FH₆¹⁴⁺ as a centred octahedron: a two-sided bound from Temple's inequality, with the next level bounded by Sturmians

An electron moves around these fixed nuclei, with positions (x, y, z) in bohr:
  1: charge 9 at (0, 0, 0)
  2: charge 1 at (0.36, 0, 0)
  3: charge 1 at (0, 0.36, 0)
  4: charge 1 at (−0.36, 0, 0)
  5: charge 1 at (0, −0.36, 0)
  6: charge 1 at (0, 0, 0.36)
  7: charge 1 at (0, 0, −0.36)
E is the ground-state energy. In atomic units, without the constant repulsion between the nuclei, H = −∇²/2 + V, where V is the sum over the nuclei of −(charge)/(distance from the nucleus). Write Δ for ∇².
A variational calculation with many Gaussians gives E ≈ −57.08 (computed). It guides the search, but the proof does not rely on it. The task is to bound E from both sides, without a basis set. Proved bounds are rounded outwards at each step, and the window comes from the printed bounds.

Let E₁ be the next level among states that are even in x, y and z, as the lowest one is. On these states (H − E)(H − E₁) ≥ 0, as no level lies between. For a trial state with mean ⟨H⟩ < E₁ and variance σ² = ⟨H²⟩ − ⟨H⟩², that gives
  ⟨H⟩ − σ²/(E₁ − ⟨H⟩) ≤ E ≤ ⟨H⟩ (Temple's inequality).
E₁ may be replaced by a proved lower bound that is still above ⟨H⟩, but not by a variational estimate, which is too high. So first bound E₁ from below.

Let T = (k² − ∇²)/2. By the Birman–Schwinger principle, H has as many levels below −k²/2 as −kT⁻¹V has eigenvalues above k. For one nucleus of charge Z, that operator's eigenvalues are Z/n, and its eigenfunctions are the Sturmians of shell n, which are hydrogen-like orbitals that all have the exponent k. Keep the shells n ≤ N on each nucleus, and raise its other eigenvalues to Z/(N + 1). In the inner product ⟨f|T|g⟩, that gives
  −kT⁻¹V ≤ C + F,
where the number C is the sum of Z/(N + 1) over the nuclei, and F is the sum of Z(1/n − 1/(N + 1)) times the projection on each shell that is kept. F has finite rank, so its eigenvalues are those of a small matrix of the Sturmians' overlaps. These are polynomials times exponentials, such as (1 + kR) exp(−kR) for two 1s Sturmians a distance R apart. If C plus F's second largest eigenvalue on these states is at most k, then E₁ ≥ −k²/2. Each step tries one more shell on each group of nuclei, up to N = 3, and keeps the best if it gains enough. Here are the smallest such k, rounded up, as shells are added, where N is listed for the groups of nuclei {1} and {2, 3, 4, 5, 6, 7}:
  N | size of the matrix | C | k | F's two largest eigenvalues | −k²/2, rounded down
  1, 1 | 4 | 7.500 | 8.03 | 4.658, 0.523 | −32.3
  2, 1 | 5 | 6.000 | 7.84 | 6.173, 1.831 | −30.8
  1, 2 | 10 | 6.500 | 7.21 | 5.198, 0.702 | −26.0 (kept)
  2, 2 | 11 | 5.000 | 7.1 | 6.724, 2.090 | −25.3
  1, 3 | 22 | 6.000 | 6.92 | 5.662, 0.912 | −24.0 (kept)
One more step, not shown, raises the bound by less than 5% of its distance from the computed E, so it is not kept. At k = 6.92, the condition was verified in interval arithmetic, which proves E₁ ≥ −24.

Terms that are alike share a coefficient, and are written as sums:
  Σ is over all the nuclei
  Σ_A is over nucleus 1
  Σ_B is over nuclei 2, 3, 4, 5, 6 and 7
  Σ_K is over the pairs (1, 2), (1, 3), (1, 4), (1, 5), (1, 6) and (1, 7), 0.36 apart
  Σ_L is over the pairs (2, 3), (2, 5), (2, 6), (2, 7), (3, 4), (3, 6), (3, 7), (4, 5), (4, 6), (4, 7), (5, 6) and (5, 7), 0.51 apart
  Σ_T is over the triples (1, 2, 3), (1, 2, 5), (1, 2, 6), (1, 2, 7), (1, 3, 4), (1, 3, 6), (1, 3, 7), (1, 4, 5), (1, 4, 6), (1, 4, 7), (1, 5, 6) and (1, 5, 7)
  Σ_U is over the triples (2, 3, 6), (2, 3, 7), (2, 5, 6), (2, 5, 7), (3, 4, 6), (3, 4, 7), (4, 5, 6) and (4, 5, 7)
Inside a sum, a, b and d are the electron's distances from the first, second and third nucleus. So |∇a| = 1 and Δa = 2/a, and c = ∇a·∇b is the cosine of the angle between the directions to the two nuclei. Also r² = x² + y² + z².

Now take ψ = P, with P a combination of Slater-like functions, so that Hψ = VP − ΔP/2. The variance is the mean square of Hψ/ψ − ⟨H⟩, the deviation of the local energy. The tables of regions show where that is large, but do not steer the search. Each round scans a fixed list of functions, with exponents and constants sized from the variational calculation, skipping any that are nearly combinations of those in use. Of the candidates that do not raise ⟨H⟩ too far, it keeps the one that gives the least σ². The others shown are sampled afterwards, favouring a low σ² or ⟨H⟩ but leaving out near-ties with the one kept. These rounds are only computed, and the last state is then treated rigorously.

Using the computed E, draw an exponent at random near 0.9√(−2E), and round it. Start with equal orbitals on all the nuclei, P = Σ(exp(−9.7a)).
Then ⟨H⟩ ≈ −29.0 and σ² ≈ 4300. Temple's correction is about 4300/5.0 ≈ 860.

Round 1. The variance comes from these regions:
  region | probability | share of σ² | mean deviation there
  within 0.1 of nucleus 1 | 5% | 3% | −60
  within 0.1 of nucleus 2, 3, 4, 5, 6 or 7 | 18% | 84% | 90
  in between | 72% | 12% | −17
  over 0.3 from every nucleus | 5% | 1% | −21
Some of the candidates have these Laplacians:
  f = Σ_K(exp(−9.7a)/(0.2 + b)), Δf = Σ_K((−19.4/(a(0.2 + b)) + 94.09/(0.2 + b) − 2/(b(0.2 + b)²) + 19.4c/(0.2 + b)² + 2/(0.2 + b)³) exp(−9.7a)).
  f = Σ_K(b exp(−9.7a)), Δf = Σ_K((2/b − 19.4b/a + 94.09b − 19.4c) exp(−9.7a)).
  f = Σ_A(exp(−9.7a)), Δf = Σ_A((94.09 − 19.4/a) exp(−9.7a)).
  f = Σ_K(exp(−4.85a − 4.85b)/(a + b)), Δf = Σ_K((−9.7/(a(a + b)) − 9.7/(b(a + b)) + 47.045(1 + c)/(a + b) − 2/(a(a + b)²) − 2/(b(a + b)²) + 19.4(1 + c)/(a + b)² + 4(1 + c)/(a + b)³) exp(−4.85a − 4.85b)).
With the coefficients that minimize σ² for each of the 81 candidates, the results include:
  function | its coefficient | ⟨H⟩ | σ²
  Σ_K(exp(−9.7a)/(0.2 + b)) | 30 | −56.71 | 58.3
  Σ_T(exp(−3.3a − 3.3b − 3.3d)) | 450 | −49.07 | 659
  Σ_K(b exp(−9.7a)) | 69 | −56.92 | 28.7
  Σ_A(exp(−9.7a)) | 120 | −56.91 | 42.6
  Σ_K(exp(−4.85a − 4.85b)/(a + b)) | −3.4 | −54.15 | 515
Keep Σ_K(b exp(−9.7a)). Rounded, P = Σ(exp(−9.7a)) + 70 Σ_K(b exp(−9.7a)).
Then ⟨H⟩ ≈ −56.92 and σ² ≈ 29. Temple's correction is about 29/33 ≈ 0.88.

Round 2. The variance comes from these regions:
  region | probability | share of σ² | mean deviation there
  within 0.1 of nucleus 1 | 26% | 71% | 1
  within 0.1 of nucleus 2, 3, 4, 5, 6 or 7 | 1% | 1% | −0.8
  in between | 71% | 23% | −0.7
  over 0.3 from every nucleus | 2% | 5% | 10
Some of the candidates have these Laplacians:
  f = Σ_K(exp(−9.7b)/(0.5 + a)), Δf = Σ_K((−19.4/(b(0.5 + a)) + 94.09/(0.5 + a) − 2/(a(0.5 + a)²) + 19.4c/(0.5 + a)² + 2/(0.5 + a)³) exp(−9.7b)).
  f = Σ_A(a³ exp(−9.7a)), Δf = Σ_A((12a − 77.6a² + 94.09a³) exp(−9.7a)).
  f = Σ_A(a exp(−15a)), Δf = Σ_A((2/a − 60 + 225a) exp(−15a)).
  f = exp(−15√(0.05 + r²)), Δf = (225r²/(0.05 + r²) + 15r²/((0.05 + r²)√(0.05 + r²)) − 45/√(0.05 + r²)) exp(−15√(0.05 + r²)).
  f = Σ_B(exp(−9.7a)), Δf = Σ_B((94.09 − 19.4/a) exp(−9.7a)).
  f = Σ_K((a² − b²) exp(−30a)), Δf = Σ_K((−180a + 60b²/a + 900a² − 900b² + 120bc) exp(−30a)).
With the coefficients that minimize σ² for each of the 80 candidates, the results include:
  function | its coefficient | ⟨H⟩ | σ²
  Σ_K(exp(−9.7b)/(0.5 + a)) | −0.92 | −56.962 | 22.0
  Σ_A(a³ exp(−9.7a)) | −450 | −57.040 | 24.3
  Σ_A(a exp(−15a)) | 140 | −56.970 | 5.54
  exp(−15√(0.05 + r²)) | 290 | −57.000 | 4.41
  Σ_B(exp(−9.7a)) | no gain (meaning under about 1%)
  Σ_K((a² − b²) exp(−30a)) | 10 | −56.939 | 8.24
Keep exp(−15√(0.05 + r²)). Rounded, P = Σ(exp(−9.7a)) + 70 Σ_K(b exp(−9.7a)) + 290 exp(−15√(0.05 + r²)).
Then ⟨H⟩ ≈ −57.00 and σ² ≈ 4.5. Temple's correction is about 4.5/33 ≈ 0.14.

Round 3. The variance comes from these regions:
  region | probability | share of σ² | mean deviation there
  within 0.1 of nucleus 1 | 26% | 24% | −1.7
  within 0.1 of nucleus 2, 3, 4, 5, 6 or 7 | 1% | 8% | −3
  in between | 72% | 49% | 0.5
  over 0.3 from every nucleus | 1% | 19% | 8
Some of the candidates have these Laplacians:
  f = Σ_K(exp(−9.7a − 4.85b)), Δf = Σ_K((−19.4/a − 9.7/b + 23.5225(5 + 4c)) exp(−9.7a − 4.85b)).
  f = Σ_B(a exp(−9.7a)), Δf = Σ_B((2/a − 38.8 + 94.09a) exp(−9.7a)).
  f = Σ_L(ab exp(−4.85a − 4.85b)), Δf = Σ_L((2a/b + 2b/a − 9.7a(2 + c) − 9.7b(2 + c) + 2c + 47.045ab(1 + c)) exp(−4.85a − 4.85b)).
With the coefficients that minimize σ² for each of the 79 candidates, the results include:
  function | its coefficient | ⟨H⟩ | σ²
  Σ_K(exp(−9.7a − 4.85b)) | 78 | −57.067 | 1.02
  Σ_U(abd exp(−3.3a − 3.3b − 3.3d)) | −140 | −57.068 | 1.71
  Σ_B(a exp(−9.7a)) | −12 | −57.051 | 3.07
  Σ_L(ab exp(−4.85a − 4.85b)) | −40 | −57.070 | 1.71
  Σ_T((a + b + d) exp(−3.3a − 3.3b − 3.3d)) | −2.4 | −57.052 | 2.87
Keep Σ_K(exp(−9.7a − 4.85b)). Rounded, P = Σ(exp(−9.7a)) + 120 Σ_K(b exp(−9.7a)) + 620 exp(−15√(0.05 + r²)) + 80 Σ_K(exp(−9.7a − 4.85b)).
Then ⟨H⟩ ≈ −57.067 and σ² ≈ 1.0. Temple's correction is about 1.0/33 ≈ 0.030.
One more round finds a smaller σ², but it is below the search's preset floor on σ², so that state is not kept, and the search stops.

For the last state kept, integration with interval arithmetic on boxes, with separate bounds at the nuclei and far away, gives −57.0695 ≤ ⟨H⟩ ≤ −57.0641 and σ² ≤ 1.05. Temple's correction is at most 1.05/33.0 ≤ 0.0319, which proves −57.1014 ≤ E ≤ −57.0641, a window of 0.037.